Two-electron density-matrix bounds for S-nitrosomethanethiol (CH₃SNO), (10e, 10o)

The model geometry is Cs, with these bond lengths in Å: C–S 1.79; N–S 1.82; N–O 1.17; C–H1, C–H3 1.09; C–H2 1.10. Angles: N–S–C 102°, O–N–S 117°, H2–C–S 107°, H1–C–S 111°. Dihedrals: H1–C–S–N −119°, O–N–S–C 0°, N–S–C–H2 0°. H is the Coulomb Hamiltonian of 10 electrons in the 10 natural orbitals of a ¹A′ CASSCF/cc-pVDZ solution, with 15 inner orbitals (13 a′, 2 a″) kept full. This finite model is defined by its integrals in double precision, and its lower bounds say nothing about the continuum.

Orbitals (Cs labels; main atomic weights):
1 (a′): σ(C–H1, C–H3); H1/H3 1s 42%, C 2p 32%
2 (a″): σ(C–H1, C–H3); C 2p 55%, H1/H3 1s 43%
3 (a′): σ(N–O); O 2p 55%, N 2p 39%
4 (a′): σ(N–S); N 2p 51%, S 3p 40%
5 (a″): π(N–O); O 2p 59%, N 2p 39%
6 (a″): π*(N–O); N 2p 56%, O 2p 39%
7 (a′): σ*(N–S); S 3p 40%, N 2p 30%
8 (a′): σ*(N–O); N 2p 40%, O 2p 28%
9 (a′): σ*(C–H1, C–H3); H1/H3 1s 51%, C 2s 25%
10 (a″): σ*(C–H1, C–H3); H1/H3 1s 55%, C 2p 40%

The determinant Φ with occupations |2222200000⟩ lies at −566.3615 hartree. E is H's lowest singlet eigenvalue, in millihartree (mEh) from there, and −E will be called the correlation energy. How closely does each positivity condition bound E, and what does it forbid?

Energy bounds are rounded outwards (lower ones down, upper ones up). The gaps and percentages that follow come from the printed numbers, and are rounded down where marked ≥.

⟨H⟩ is linear in the one- and two-electron density matrices (the moments), so its minimum under conditions that every state obeys is a lower bound, here certified in interval arithmetic. The minimizing moments are called the optimum. With annihilators a, occupations n = a†a and their total N, ⟨B†B⟩ ≥ 0 for any linear combination B of monomials aa (D), a†a† (Q) or a†a (G). For aaa (T1) or a†aa (T2), the three-electron terms cancel in ⟨B†B + BB†⟩ ≥ 0. The moments are spin-invariant, and obey the sum rules ⟨X(N − 10)⟩ = ⟨XS_z⟩ = 0 for X = 1 or a†a. So the 10 electrons form 15 singlet and 30 triplet pairs, as do the 10 holes. The 1,358 distinct moments fill blocks of these sizes.
operators | A′ | A″
D, Q, spin 0 | 31 | 24
D, Q, spin 1 | 21 | 24
G, spin 0 | 52 | 48
G, spin 1 | 52 | 48
T1, spin 1/2 | 166 | 164
T1, spin 3/2 | 56 | 64
T2, spin 1/2 | 504 | 496
T2, spin 3/2 | 222 | 228

H couples Φ by V = 202 mEh to a function with occupations |2222020000⟩ that lies Δ = 907 above it, so those two alone reach about Δ/2 − √(V² + Δ²/4) = −43. Full CI (9,772 ¹A′ functions) gives a state Ψ with the leading weights |2222200000⟩ 0.916, |2222020000⟩ 0.028, |2220202000⟩ 0.015, |2212110100⟩ 0.011, |1122200011⟩ 0.0070, |2022200002⟩ 0.0042 and occupations 1.984, 1.980, 1.975, 1.961, 1.925, 0.075, 0.039, 0.024, 0.018, 0.018. Ψ proves E ≤ −153.520 and is numerically exact, so a lower bound's gap to that is its own slack. Among cheaper upper bounds, CISD (183 functions) gives −143.4, CISDT (1,035 functions) gives −144.0 and CISDTQ (3,333 functions) gives −153.21.

In the ladder, Pauli caps each spin orbital at one electron. An eigenvalue is the least value of a condition's mean square over B with coefficients of norm 1, and the last column has those below −10⁻⁵ of the next two conditions, at each optimum.
conditions | E ≥ | gap | gap over −E | seconds | eigenvalues
D | −10256 | 10102.48 | 6581% | 0.8 | Q −4.0, G −20
D+Pauli | −6705 | 6551.48 | 4268% | 1.0 | Q −1.0, G −8.0
DQ | −3120 | 2966.48 | 1932% | 1 | G −4.0, T1 −0.50
DG | −164.97 | 11.45 | 7.5% | 1.3 | Q −0.030, T1 −0.030
DQG | −161.68 | 8.16 | 5.3% | 1.4 | T1 −0.0072, T2 −0.014
DQG+T1 | −156.20 | 2.68 | 1.7% | 3.3 | T2 −0.0065
DQG+T2 | −153.952 | 0.432 | 0.28% | 31 | –
DQG+T1+T2 | −153.950 | 0.430 | 0.28% | 34 | –

D alone lets orbital 3 [σ(N–O)] hold 4.97 electrons, and Pauli closes 35% of the D gap.

The D+Pauli optimum violates Q, for example on orbital 3 [σ(N–O)]. For B = a†₃↑a†₃↓, B†B = (1−n₃↑)(1−n₃↓) = 1 − n₃↑ − n₃↓ + n₃↑n₃↓ has the mean 0.005 in Ψ, but −0.986 in that optimum. In all, Q closes 55% of the D+Pauli gap. Imposing this inequality alone gives E ≥ −6184, or 15% of the gain from Q.

The DQ optimum violates G, for example on orbitals 3 [σ(N–O)] and 9 [σ*(C–H1, C–H3)]. For B = a†₃↑a₉↓, B†B = (1−n₃↑)n₉↓ = n₉↓ − n₃↑n₉↓ has the rounded mean 0.000 in Ψ, but −0.981 in that optimum. In all, G closes 99.7% of the DQ gap. Imposing this inequality alone gains next to nothing. All of G on these 2 orbitals gains next to nothing.

The DG optimum violates Q, for example on orbitals 4 [σ(N–S)], 5 [π(N–O)] and 6 [π*(N–O)]. Take B₁ = a†₆↑a†₆↓, B₂ = a†₅↑a†₅↓ and B₃ = a†₄↑a†₄↓.
rounded mean of | Ψ | DG
B₁†B₁ = (1−n₆↑)(1−n₆↓) = 1 − n₆↑ − n₆↓ + n₆↑n₆↓ | 0.955 | 0.953
B₂†B₂ = (1−n₅↑)(1−n₅↓) = 1 − n₅↑ − n₅↓ + n₅↑n₅↓ | 0.030 | 0.033
B₃†B₃ = (1−n₄↑)(1−n₄↓) = 1 − n₄↑ − n₄↓ + n₄↑n₄↓ | 0.017 | 0.019
B₁†B₂ = a₆↓a₆↑a†₅↑a†₅↓ = a†₅↑a†₅↓a₆↓a₆↑ | −0.168 | −0.180
B₁†B₃ = a₆↓a₆↑a†₄↑a†₄↓ = a†₄↑a†₄↓a₆↓a₆↑ | −0.009 | −0.046
B₂†B₃ = a₅↓a₅↑a†₄↑a†₄↓ = a†₄↑a†₄↓a₅↓a₅↑ | 0.002 | −0.008
For B = B₁ + 4B₂ + 2B₃, the last column gives ⟨B†B⟩ = 0.953 + 16×0.033 + 4×0.019 − 8×0.180 − 4×0.046 − 16×0.008 = −0.195, against 0.155 in Ψ. In all, Q closes 29% of the DG gap. Imposing this 3×3 block alone gives E ≥ −164.79, or 5.5% of the gain from Q. All of Q on these 3 orbitals gives E ≥ −164.75, or 6.7% of that gain.

The DQG optimum violates T1, for example on orbitals 4 [σ(N–S)], 5 [π(N–O)], 6 [π*(N–O)] and 7 [σ*(N–S)]. Take B₁ = a₇↓a₇↑a₅↑ and B₂ = a₇↑a₆↓a₄↑ (braces are anticommutators).
rounded mean of | Ψ | DQG
{B₁†, B₁} = n₅↑n₇↑n₇↓ + (1−n₅↑)(1−n₇↑)(1−n₇↓) = 1 − n₅↑ − n₇↑ − n₇↓ + n₅↑n₇↑ + n₅↑n₇↓ + n₇↑n₇↓ | 0.0502 | 0.0531
{B₂†, B₂} = n₄↑n₆↓n₇↑ + (1−n₄↑)(1−n₆↓)(1−n₇↑) | 0.0020 | −0.0002
{B₁†, B₂} = −[n₇↑ + (1−n₇↑)]a†₅↑a†₇↓a₆↓a₄↑ = −a†₅↑a†₇↓a₆↓a₄↑ | −0.0054 | −0.0113
The last column's −0.0002 for B₂ is already impossible, and the cross term makes it worse. For B = B₁ + 3B₂, ⟨B†B + BB†⟩ = 0.0531 − 9×0.0002 − 6×0.0113 = −0.0165, against 0.0358 in Ψ. In all, T1 closes 67% of the DQG gap. Imposing this 2×2 block alone gives E ≥ −161.57, or 2.0% of the gain from T1. All of T1 on these 4 orbitals gives E ≥ −161.09, or 11% of that gain.

The DQG optimum violates T2, for example on orbitals 2 [σ(C–H1, C–H3)], 6 [π*(N–O)] and 10 [σ*(C–H1, C–H3)]. For B = a†₆↓a₁₀↑a₂↑, {B†, B} = n₂↑(1−n₆↓)n₁₀↑ + (1−n₂↑)n₆↓(1−n₁₀↑) = n₆↓ − n₂↑n₆↓ + n₂↑n₁₀↑ − n₆↓n₁₀↑ has the mean 0.002 in Ψ, but −0.003 in that optimum. In all, T2 closes 95% of the DQG gap. Imposing this inequality alone gains next to nothing. All of T2 on these 3 orbitals gains next to nothing.

The DQG+T1 optimum violates T2, for example on orbitals 5 [π(N–O)], 6 [π*(N–O)], 7 [σ*(N–S)] and 8 [σ*(N–O)]. Take B₁ = a†₈↓a₈↑a₆↑, B₂ = a†₇↓a₇↑a₆↑ and B₃ = a†₅↓a₆↑a₅↑.
rounded mean of | Ψ | DQG+T1
{B₁†, B₁} = n₆↑n₈↑(1−n₈↓) + (1−n₆↑)(1−n₈↑)n₈↓ = n₈↓ + n₆↑n₈↑ − n₆↑n₈↓ − n₈↑n₈↓ | 0.005035 | 0.005185
{B₂†, B₂} = n₆↑n₇↑(1−n₇↓) + (1−n₆↑)(1−n₇↑)n₇↓ | 0.002164 | 0.002160
{B₃†, B₃} = n₅↑(1−n₅↓)n₆↑ + (1−n₅↑)n₅↓(1−n₆↑) | 0.001435 | 0.001521
{B₁†, B₂} = [n₆↑ + (1−n₆↑)]a†₇↓a†₈↑a₈↓a₇↑ = a†₇↓a†₈↑a₈↓a₇↑ | −0.001106 | −0.001315
{B₁†, B₃} = −[n₆↑ + (1−n₆↑)]a†₅↓a†₈↑a₈↓a₅↑ = −a†₅↓a†₈↑a₈↓a₅↑ | −0.001547 | −0.001782
{B₂†, B₃} = −[n₆↑ + (1−n₆↑)]a†₅↓a†₇↑a₇↓a₅↑ = −a†₅↓a†₇↑a₇↓a₅↑ | −0.000525 | −0.000875
For B = 2B₁ + 3B₂ + 4B₃, the last column gives ⟨B†B + BB†⟩ = 4×0.005185 + 9×0.002160 + 16×0.001521 − 12×0.001315 − 16×0.001782 − 24×0.000875 = −0.000776, against 0.011952 in Ψ. In all, T2 closes 84% of the DQG+T1 gap. Imposing this 3×3 block alone gains next to nothing. All of T2 on these 4 orbitals gains next to nothing.

The optima's moments, here and above, are uncertified. In this selection, n with no arrow counts both spins, and S is an orbital's spin.
rounded mean of | Ψ | DQG+T1+T2 | DQG+T1 | DQG | DQ
n₁ | 1.984 | 1.984 | 1.983 | 1.982 | 1.000
n₂ | 1.980 | 1.980 | 1.979 | 1.979 | 1.000
n₃ | 1.975 | 1.975 | 1.974 | 1.973 | 1.000
n₄ | 1.961 | 1.961 | 1.959 | 1.957 | 1.000
n₅ | 1.925 | 1.925 | 1.923 | 1.917 | 1.000
n₆ | 0.075 | 0.075 | 0.078 | 0.084 | 1.000
n₇ | 0.039 | 0.039 | 0.041 | 0.043 | 1.000
n₈ | 0.024 | 0.025 | 0.026 | 0.026 | 1.000
n₉ | 0.018 | 0.018 | 0.019 | 0.018 | 1.000
n₁₀ | 0.018 | 0.018 | 0.018 | 0.020 | 1.000
a†₆↑a†₆↓a₅↓a₅↑ | −0.168 | −0.168 | −0.171 | −0.178 | 0.000
a†₇↑a†₇↓a₄↓a₄↑ | −0.124 | −0.124 | −0.125 | −0.131 | −0.001
a†₁₀↑a†₁₀↓a₂↓a₂↑ | −0.067 | −0.067 | −0.068 | −0.073 | 0.000
S₅·S₆ | −0.009 | −0.009 | −0.009 | −0.008 | 0.000
S₃·S₈ | −0.008 | −0.008 | −0.009 | −0.009 | −0.001

So −153.950 ≤ E ≤ −153.520. CISD provably holds at least 143.4/161.68 ≥ 88.6% of the correlation energy by DQG, and 143.4/153.950 ≥ 93.1% by DQG+T1+T2.